A lower bound worked in full for TlCl, (4e, 4o)

The bond length is set to 2.52 Å. H is the Coulomb Hamiltonian of 4 electrons in the 4 natural orbitals of a ¹A₁ CASSCF/def2-SVP (core potential on Tl) solution, with 17 inner orbitals (10 a₁, 1 a₂, 3 b₁, 3 b₂) kept full.

Orbitals (C2v labels; outer means beyond the valence shells):
1 (b₁), 2 (b₂): Cl 3pπ
3 (b₁), 4 (b₂): outer Cl pπ

With E_pq = Σ_σ a†_pσ a_qσ, and leaving out the constant energy of the nuclei and inner orbitals, H = Σ h_pq E_pq + ½ Σ (pq|rs)(E_pq E_rs − δ_qr E_ps). The integrals below, rounded to whole millihartrees (mEh), define this finite model, whose lower bounds say nothing about the continuum. Those not related to them by permutation symmetry are zero.
h₁₁ = −1776, h₂₂ = −1776, h₃₃ = −778, h₄₄ = −778, h₁₃ = 298, h₂₄ = 298
(11|11) = 501, (22|22) = 501, (33|33) = 420, (44|44) = 420, (11|22) = 448, (11|33) = 442, (11|44) = 404, (22|33) = 404, (22|44) = 442, (33|44) = 383
(12|12) = 27, (13|13) = 88, (14|14) = 10, (23|23) = 10, (24|24) = 88, (34|34) = 19
(11|13) = −109, (11|24) = −97, (12|14) = −6, (12|23) = −6, (12|34) = 19, (13|22) = −97, (13|24) = 67, (13|33) = −102, (13|44) = −90, (14|23) = 10, (14|34) = −6, (22|24) = −109, (23|34) = −6, (24|33) = −90, (24|44) = −102

Enclose its lowest singlet energy E by a trial state and a certificate short enough to check.

Energy bounds are rounded outwards (lower ones down, upper ones up), and floors on eigenvalues and the certificate's constant are rounded down. Gaps come from the printed energies.

The determinant Φ with occupations |2200⟩ has E₀ = 2h₁₁ + 2h₂₂ + (11|11) + (22|22) + 4(11|22) − 2(12|12) = −4364. These orthogonal functions have its spin:
E₃₁E₄₂Φ, with squared norm 4 and coupling to Φ 4(13|24) − 2(14|23) = 248
E₃₁²Φ/2, with coupling to Φ (13|13) = 88, lies −2h₁₁ + 2h₃₃ − (11|11) + (33|33) − 4(11|22) + 4(22|33) + 2(12|12) − 2(23|23) = 1773 above it
E₄₂²Φ/2, with coupling to Φ (24|24) = 88
On Φ and these, H − E₀ has the lower triangle [0; 248, 7688; 88, 230, 1773; 88, 230, 0, 1773]. The coefficients 1, −0.03, −0.05, −0.05 give E ≤ −4364 − 15.3158/1.0086 ≤ −4379.18. Full CI, which is numerically exact, gives E ≤ −4379.659, so the correlation energy E₀ − E is 15.659 mEh.

On 4 electrons, H is a sum over pairs of K = (h + h′)/3 + v, where h and h′ act on the pair's two electrons and v is their repulsion. A singlet has on average 3 singlet and 3 triplet pairs. Each costs at least K's lowest eigenvalue for its spin (the D condition). The normalized pair 11 has 2×(−1776)/3 + 501 = −683.0, and 12 has (−1776 − 1776)/3 + 448 ± 27. Here are K's blocks, as rounded lower triangles, each with a floor on its eigenvalues that was proved by exact elimination.
Singlet 11, 13, 22, 24, 33, 44: [−683.0; −13.7, −321.3; 27.0, −8.5, −683.0; −8.5, 29.0, −13.7, −321.3; 88.0, −3.8, 10.0, −8.5, −98.7; 10.0, −8.5, 88.0, −3.8, 19.0, −98.7] ≥ −720.2
Singlet 12, 14, 23, 34: [−709.0; −3.7, −437.3; −3.7, 86.0, −437.3; 77.0, 3.3, 3.3, −116.7] ≥ −719.0
Triplet 12, 14, 23, 34: [−763.0; 8.3, −457.3; −8.3, −48.0, −457.3; 57.0, 15.3, −15.3, −154.7] ≥ −768.6
Triplet 13, 24: [−497.3; 9.0, −497.3] ≥ −506.4
So E ≥ −3×720.2 − 3×768.6 = −4466.4, a gap of 554% of the correlation energy.

Holes give the Q condition. The full shell has the Fock elements F₁₁ = −1776 + 501 + 2×448 − 27 + 2×442 − 88 + 2×404 − 10 = 1188, F₂₂ = −1776 + 501 + 2×448 − 27 + 2×404 − 10 + 2×442 − 88 = 1188, F₃₃ = −778 + 420 + 2×442 − 88 + 2×404 − 10 + 2×383 − 19 = 1983, F₄₄ = −778 + 420 + 2×404 − 10 + 2×442 − 88 + 2×383 − 19 = 1983, F₁₃ = −275 and F₂₄ = −275, and the energy tr(h + F) = 1234. Its 4 holes have −F for h and the same repulsion, and form 3 singlet and 3 triplet pairs.
Singlet 11, 13, 22, 24, 33, 44: [−291.0; −24.5, −527.0; 27.0, −8.5, −291.0; −8.5, 29.0, −24.5, −527.0; 88.0, −14.6, 10.0, −8.5, −902.0; 10.0, −8.5, 88.0, −14.6, 19.0, −902.0] ≥ −931.0
Singlet 12, 14, 23, 34: [−317.0; −11.3, −643.0; −11.3, 86.0, −643.0; 77.0, −4.3, −4.3, −920.0] ≥ −929.8
Triplet 12, 14, 23, 34: [−371.0; 0.7, −663.0; −0.7, −48.0, −663.0; 57.0, 7.7, −7.7, −958.0] ≥ −963.9
Triplet 13, 24: [−703.0; 9.0, −703.0] ≥ −712.0
So E ≥ 1234 − 3×931.0 − 3×963.9 = −4450.7, a gap of 454%.

Subtracting squares first does better. Let γ_pq = ⟨E_pq⟩ and Γ_pq,rs = Σ_στ ⟨a†_pσ a†_qτ a_sτ a_rσ⟩ = Γ_qp,sr = Γ_rs,pq in a real state, so that ⟨H⟩ = Σ h_pq γ_pq + ½ Σ (pr|qs) Γ_pq,rs. ‖B‖² is ⟨B†B⟩ summed over any spin components, P†_pq = a†_p↑a†_q↓ + a†_q↑a†_p↓ (one term if p = q), and σ_pq = a†_p σ a_q with Pauli's matrices.
s₁ = ‖E₁₃ + 0.96E₂₄ + 0.11E₄₂ + 0.1E₃₁‖² = 0.01γ₁₁ + 0.0121γ₂₂ + γ₃₃ + 0.9216γ₄₄ + 1.01Γ₁₃,₃₁ + 0.9337Γ₂₄,₄₂ + 0.2Γ₁₁,₃₃ + 0.412Γ₁₂,₃₄ + 1.942Γ₁₄,₃₂ + 0.2112Γ₂₂,₄₄
s₂ = ‖E₂₃ − 0.1E₂₁‖² = 0.01γ₁₁ + γ₃₃ − 0.2γ₁₃ + 0.01Γ₁₂,₂₁ + Γ₂₃,₃₂ − 0.2Γ₁₂,₂₃
s₃ = ‖P†₁₁ + 0.21P†₂₂ − 0.06P†₁₃ + 0.05P†₃₃‖² = 1.0538 − 1.0036γ₁₁ − 0.0441γ₂₂ − 0.0061γ₃₃ + 0.126γ₁₃ + 0.5Γ₁₁,₁₁ + 0.0036Γ₁₃,₁₃ + 0.0036Γ₁₃,₃₁ + 0.02205Γ₂₂,₂₂ + 0.00125Γ₃₃,₃₃ − 0.12Γ₁₁,₁₃ + 0.21Γ₁₁,₂₂ + 0.05Γ₁₁,₃₃ − 0.0252Γ₁₃,₂₂ − 0.006Γ₁₃,₃₃ + 0.0105Γ₂₂,₃₃
s₄ = ‖E₁₂ + 0.98E₃₄ − 0.13E₁₄ − 0.12E₂₃‖² = γ₂₂ + 0.0144γ₃₃ + 0.9773γ₄₄ − 0.26γ₂₄ + Γ₁₂,₂₁ + 0.0169Γ₁₄,₄₁ + 0.0144Γ₂₃,₃₂ + 0.9604Γ₃₄,₄₃ − 0.26Γ₁₂,₄₁ − 0.24Γ₁₃,₂₂ + 0.0312Γ₁₃,₄₂ + 1.96Γ₁₄,₂₃ − 0.2548Γ₁₄,₄₃ − 0.2352Γ₂₄,₃₃
s₅ = ‖P†₂₂ − 0.21P†₁₁ + 0.01P†₃₃‖² = 1.0442 − 0.0441γ₁₁ − γ₂₂ − 0.0001γ₃₃ + 0.02205Γ₁₁,₁₁ + 0.5Γ₂₂,₂₂ + 0.00005Γ₃₃,₃₃ − 0.21Γ₁₁,₂₂ − 0.0021Γ₁₁,₃₃ + 0.01Γ₂₂,₃₃
s₆ = ‖σ₄₄ + 0.45σ₂₂ + 0.39σ₂₄ − 0.02σ₄₂‖² = 0.6087γ₂₂ + 3.4563γ₄₄ + 0.933γ₂₄ − 0.6075Γ₂₂,₂₂ − 1.205Γ₂₄,₂₄ − 1.9525Γ₂₄,₄₂ − 3Γ₄₄,₄₄ − 0.999Γ₂₂,₂₄ + 0.0468Γ₂₂,₄₄ − 2.22Γ₂₄,₄₄
s₇ = ‖σ₂₄ + 0.8σ₁₃ − 0.06σ₄₂ − 0.05σ₃₁‖² = 0.0075γ₁₁ + 0.0108γ₂₂ + 1.92γ₃₃ + 3γ₄₄ − 1.285Γ₁₃,₁₃ − 0.6425Γ₁₃,₃₁ − 2.0072Γ₂₄,₂₄ − 1.0036Γ₂₄,₄₂ + 0.24Γ₁₁,₃₃ + 0.196Γ₁₂,₃₄ + 0.392Γ₁₂,₄₃ − 3.212Γ₁₄,₂₃ − 1.606Γ₁₄,₃₂ + 0.36Γ₂₂,₄₄
s₈ = ‖E₂₃ + 0.78E₁₄ + 0.19E₁₂ + 0.03E₃₄‖² = 0.0361γ₂₂ + γ₃₃ + 0.6093γ₄₄ + 0.2964γ₂₄ + 0.0361Γ₁₂,₂₁ + 0.6084Γ₁₄,₄₁ + Γ₂₃,₃₂ + 0.0009Γ₃₄,₄₃ + 0.2964Γ₁₂,₄₁ + 0.38Γ₁₃,₂₂ + 1.56Γ₁₃,₄₂ + 0.0114Γ₁₄,₂₃ + 0.0468Γ₁₄,₄₃ + 0.06Γ₂₄,₃₃
s₉ = ‖E₂₄ − 0.96E₁₃ + 0.01E₃₁ − 0.01E₄₂‖² = 0.0001γ₁₁ + 0.0001γ₂₂ + 0.9216γ₃₃ + γ₄₄ + 0.9217Γ₁₃,₃₁ + 1.0001Γ₂₄,₄₂ − 0.0192Γ₁₁,₃₃ + 0.0392Γ₁₂,₃₄ − 1.9202Γ₁₄,₃₂ − 0.02Γ₂₂,₄₄
s₁₀ = ‖E₁₄ − 0.13E₄₃ − 0.1E₂₁ − 0.01E₃₂‖² = 0.01γ₁₁ + 0.0001γ₂₂ + 0.0169γ₃₃ + γ₄₄ + 0.01Γ₁₂,₂₁ + Γ₁₄,₄₁ + 0.0001Γ₂₃,₃₂ + 0.0169Γ₃₄,₄₃ − 0.2Γ₁₁,₂₄ − 0.02Γ₁₂,₄₃ + 0.002Γ₁₃,₂₂ − 0.26Γ₁₃,₄₄ + 0.026Γ₁₄,₂₃ + 0.0026Γ₂₄,₃₃

In ⟨H⟩ − 271.3s₁ − 58.2s₂ − 190s₃ − 90s₄ − 65.8s₅ − 26s₆ − 56s₇ − 38s₈ − 131.9s₉ − 70s₁₀, these coefficients change:
constant: −1.0538×190 − 1.0442×65.8 ≥ −268.94
γ₁₁: −1776 − 0.01×271.3 − 0.01×58.2 + 1.0036×190 + 0.0441×65.8 − 0.0075×56 − 0.0001×131.9 − 0.01×70 ≈ −1586.84
γ₂₂: −1776 − 0.0121×271.3 + 0.0441×190 − 90 + 65.8 − 0.6087×26 − 0.0108×56 − 0.0361×38 − 0.0001×131.9 − 0.0001×70 ≈ −1812.93
γ₃₃: −778 − 271.3 − 58.2 + 0.0061×190 − 0.0144×90 + 0.0001×65.8 − 1.92×56 − 38 − 0.9216×131.9 − 0.0169×70 ≈ −1375.89
γ₄₄: −778 − 0.9216×271.3 − 0.9773×90 − 3.4563×26 − 3×56 − 0.6093×38 − 131.9 − 70 ≈ −1598.9
γ₁₃: 596 + 0.2×58.2 − 0.126×190 = 583.7
γ₂₄: 596 + 0.26×90 − 0.933×26 − 0.2964×38 ≈ 583.88
Γ₁₁,₁₁: 250.5 − 0.5×190 − 0.02205×65.8 ≈ 154.05
Γ₁₂,₂₁: 27 − 0.01×58.2 − 90 − 0.0361×38 − 0.01×70 ≈ −65.65
Γ₁₃,₁₃: 442 − 0.0036×190 + 1.285×56 ≈ 513.28
Γ₁₃,₃₁: 88 − 1.01×271.3 − 0.0036×190 + 0.6425×56 − 0.9217×131.9 ≈ −272.29
Γ₁₄,₄₁: 10 − 0.0169×90 − 0.6084×38 − 70 ≈ −84.64
Γ₂₂,₂₂: 250.5 − 0.02205×190 − 0.5×65.8 + 0.6075×26 ≈ 229.21
Γ₂₃,₃₂: 10 − 58.2 − 0.0144×90 − 38 − 0.0001×70 ≈ −87.5
Γ₂₄,₂₄: 442 + 1.205×26 + 2.0072×56 ≈ 585.73
Γ₂₄,₄₂: 88 − 0.9337×271.3 + 1.9525×26 + 1.0036×56 − 1.0001×131.9 ≈ −190.26
Γ₃₃,₃₃: 210 − 0.00125×190 − 0.00005×65.8 ≈ 209.76
Γ₃₄,₄₃: 19 − 0.9604×90 − 0.0009×38 − 0.0169×70 ≈ −68.65
Γ₄₄,₄₄: 210 + 3×26 = 288
Γ₁₁,₁₃: −218 + 0.12×190 = −195.2
Γ₁₁,₂₂: 27 − 0.21×190 + 0.21×65.8 ≈ 0.92
Γ₁₁,₂₄: −12 + 0.2×70 = 2
Γ₁₁,₃₃: 88 − 0.2×271.3 − 0.05×190 + 0.0021×65.8 − 0.24×56 + 0.0192×131.9 ≈ 13.47
Γ₁₂,₂₃: −12 + 0.2×58.2 = −0.36
Γ₁₂,₃₄: 134 − 0.412×271.3 − 0.196×56 − 0.0392×131.9 ≈ 6.08
Γ₁₂,₄₁: −12 + 0.26×90 − 0.2964×38 ≈ 0.14
Γ₁₂,₄₃: 20 − 0.392×56 + 0.02×70 ≈ −0.55
Γ₁₃,₂₂: −12 + 0.0252×190 + 0.24×90 − 0.38×38 − 0.002×70 ≈ −0.19
Γ₁₃,₃₃: −204 + 0.006×190 = −202.86
Γ₁₃,₄₂: 20 − 0.0312×90 − 1.56×38 ≈ −42.09
Γ₁₃,₄₄: −12 + 0.26×70 = 6.2
Γ₁₄,₂₃: 38 − 1.96×90 + 3.212×56 − 0.0114×38 − 0.026×70 ≈ 39.22
Γ₁₄,₃₂: 134 − 1.942×271.3 + 1.606×56 + 1.9202×131.9 ≈ −49.65
Γ₁₄,₄₃: −12 + 0.2548×90 − 0.0468×38 ≈ 9.15
Γ₂₂,₂₄: −218 + 0.999×26 ≈ −192.03
Γ₂₂,₃₃: 10 − 0.0105×190 − 0.01×65.8 ≈ 7.35
Γ₂₂,₄₄: 88 − 0.2112×271.3 − 0.0468×26 − 0.36×56 + 0.02×131.9 ≈ 11.96
Γ₂₄,₃₃: −12 + 0.2352×90 − 0.06×38 − 0.0026×70 ≈ 6.71
Γ₂₄,₄₄: −204 + 2.22×26 = −146.28
Sharing each, unrounded, among its equal moments gives new integrals, and a new K.
Singlet 11, 13, 22, 24, 33, 44: [−749.80; −0.45, −746.59; 0.92, −0.14, −750.21; 1.41, −2.04, 1.84, −741.80; 13.47, −5.86, 7.35, 4.74, −497.74; 10.00, 4.38, 11.96, 34.19, 19.00, −489.94] ≥ −751.04
Singlet 12, 14, 23, 34: [−750.91; 0.38, −742.56; 0.10, −5.22, −746.44; 2.76, 11.86, 1.31, −677.25] ≥ −751.02
Triplet 12, 14, 23, 34: [−619.60; 0.24, −573.28; −0.46, 44.44, −571.44; 3.31, 2.71, −13.31, −539.95] ≥ −619.75
Triplet 13, 24: [−202.01; 40.04, −361.28] ≥ −370.79
So E ≥ −268.94 − 3×751.04 − 3×619.75 = −4381.31, a gap of 11%, and with the short trial state −4381.31 ≤ E ≤ −4379.18.

What each square buys, with the weights optimized afresh each time:
square | E ≥ with those up to it | E ≥ with all but it
s₁ | −4442.8 | −4416.7
s₂ | −4439.2 | −4384.8
s₃ | −4436.9 | −4438.7
s₄ | −4396.3 | −4432.5
s₅ | −4387.7 | −4394.4
s₆ | −4384.9 | −4385.4
s₇ | −4384.4 | −4384.9
s₈ | −4383.9 | −4383.4
s₉ | −4382.9 | −4383.8
s₁₀ | −4381.0 | −4382.9

A semidefinite program over all squares of aa, a†a† and a†a (DQG) certifies −4379.746 (a gap of 0.56%, in 0.02 s). Adding T1 and T2′, the sums of two squares of cubic operators whose three-electron terms cancel, gives −4379.671 (a gap of 0.077%, in 0.07 s).